Magnetization steps of spins 1/2 on a 12-site fragment of the square lattice

All 12 sites have spin s = 1/2. H = Σ J Sᵢ·Sⱼ over 16 bonds:
J = 1 on 1–2, 1–4, 2–5, 3–4, 3–7, 4–5, 4–8, 5–6, 5–9, 6–10, 7–8, 8–9, 8–11, 9–10, 9–12, 11–12
Bound the lowest energy E(S) of each total spin. With M the total Sᶻ, which M are provably the ground state's in H − hM?

Bounds on E(S) are rounded outwards (lower ones down, upper ones up), and the largest ε is rounded up. Gaps, steps and percentages come from the printed numbers.

The polarized state has E(6) = 16×0.25 = 4. A magnon Σ uᵢS⁻ᵢ lowers this by ε if εuᵢ = Σⱼ J sⱼ(uᵢ − uⱼ). Here Σⱼ J sⱼ is 1 on {1,2,3,6,7,10,11,12} and 2 on {4,5,8,9}, which leads to ε(ε − 1/2)(ε − 3/2)²(ε² − (9/2)ε + 4)(ε³ − 4ε² + (17/4)ε − 1)² = 0. The largest ε is the top root of ε² − (9/2)ε + 4, just under 3.2808. Magnons are bosons whose hard cores and SᶻSᶻ repulsion (J > 0) only raise the energy, so E(6 − k) ≥ 4 − 3.2808k, and ε is the saturation field.

For S = 4, split H − 2.5M into solvable pieces, whose minima add up to a lower bound. S(A) sums the spins on the sites A, and a ⊗ b → c gives the sizes of two spins and of their sum. M′ is a piece's own M:
  S₁·S₂ − M′ is least at 1/2 ⊗ 1/2 → 0: −0.75 − 1×0 = −0.75; likewise S₃·S₇, S₆·S₁₀ and S₁₁·S₁₂
  S₄·S(1,3) − 1.5M′ is least at 1/2 ⊗ 1 → 1/2: −1 − 1.5×(1/2) = −1.75; likewise S₅·S(2,6), S₈·S(7,11) and S₉·S(10,12)
  S(4,9)·S(5,8) − M′ is least at 1 ⊗ 1 → 0: −2 − 1×0 = −2
The pieces' fields total 1.5 + 1 = 2.5 on every site. The sum is −4×0.75 − 4×1.75 − 2 = −12, so at M = S, E(S) ≥ −12 + 2.5S.

A moment bound minimizes ⟨H⟩ requiring only ⟨O†O⟩ ≥ 0 for spin polynomials O of a given degree (at degree 3, scalars and vectors on connected sites), and that S² acts as S(S+1) in the moments used. From degree 2 it also uses two facts about a sector's lowest state: ⟨[H, Sᵢ·Sⱼ×Sₖ]⟩ = 0, and ⟨[O, [H, O]]⟩ ≥ 0 for O = Σ c Sᵢ·Sⱼ. At S = 4 the sizes are 12 (<0.1 s), 224 (0.2 s) and 552 (0.5 s) moments. Certified bounds on E(S), with the pieces retuned for each S:
S | multiplets | magnons ≥ | pieces ≥ | degree 1 ≥ | degree 2 ≥ | degree 3 ≥ | trial ≤
5 | 11 | 0.719 | 0.500 | −6.323 | 0.719 | 0.719 | 0.720
4 | 54 | −2.562 | −2.000 | −8.271 | −1.835 | −1.800 | −1.794
3 | 154 | −5.843 | −4.500 | −9.787 | −3.636 | −3.551 | −3.505
2 | 275 | −9.124 | −6.000 | −10.902 | −4.989 | −4.911 | −4.853
1 | 297 | −12.404 | −7.000 | −11.636 | −5.955 | −5.898 | −5.871
0 | 132 | −15.685 | −7.000 | −12.001 | −6.439 | −6.426 | −6.424

Relative to the spectrum's width, about 4 + 6.424 = 10.424, the worst gaps to the trial energies are 89% for magnons (at S = 0), 11% for pieces (at S = 2), 68% for degree 1 (at S = 5), 1.3% for degree 2 (at S = 2) and 0.56% for degree 3 (at S = 2).

M = S is lowest wherever its trial energy − hS is below the lower bound − hS′ of every other spin S′. That proves these steps below saturation:
  M = 0 between h = 0 and −5.898 + 6.424 = 0.526
  M = 1 between h = −5.871 + 6.426 = 0.555 and −4.911 + 5.871 = 0.96
  M = 2 between h = −4.853 + 5.898 = 1.045 and −3.551 + 4.853 = 1.302
  M = 3 between h = −3.505 + 4.911 = 1.406 and −1.8 + 3.505 = 1.705
  M = 4 between h = −1.794 + 3.551 = 1.757 and 0.719 + 1.794 = 2.513
  M = 5 between h = 0.72 + 1.8 = 2.52 and 4 − 0.72 = 3.28
The widest of these, at 5/6 of the full M, spans 23% of the saturation field. The graph is bipartite, so Lieb–Mattis gives S = 0 at h = 0 without any numerics.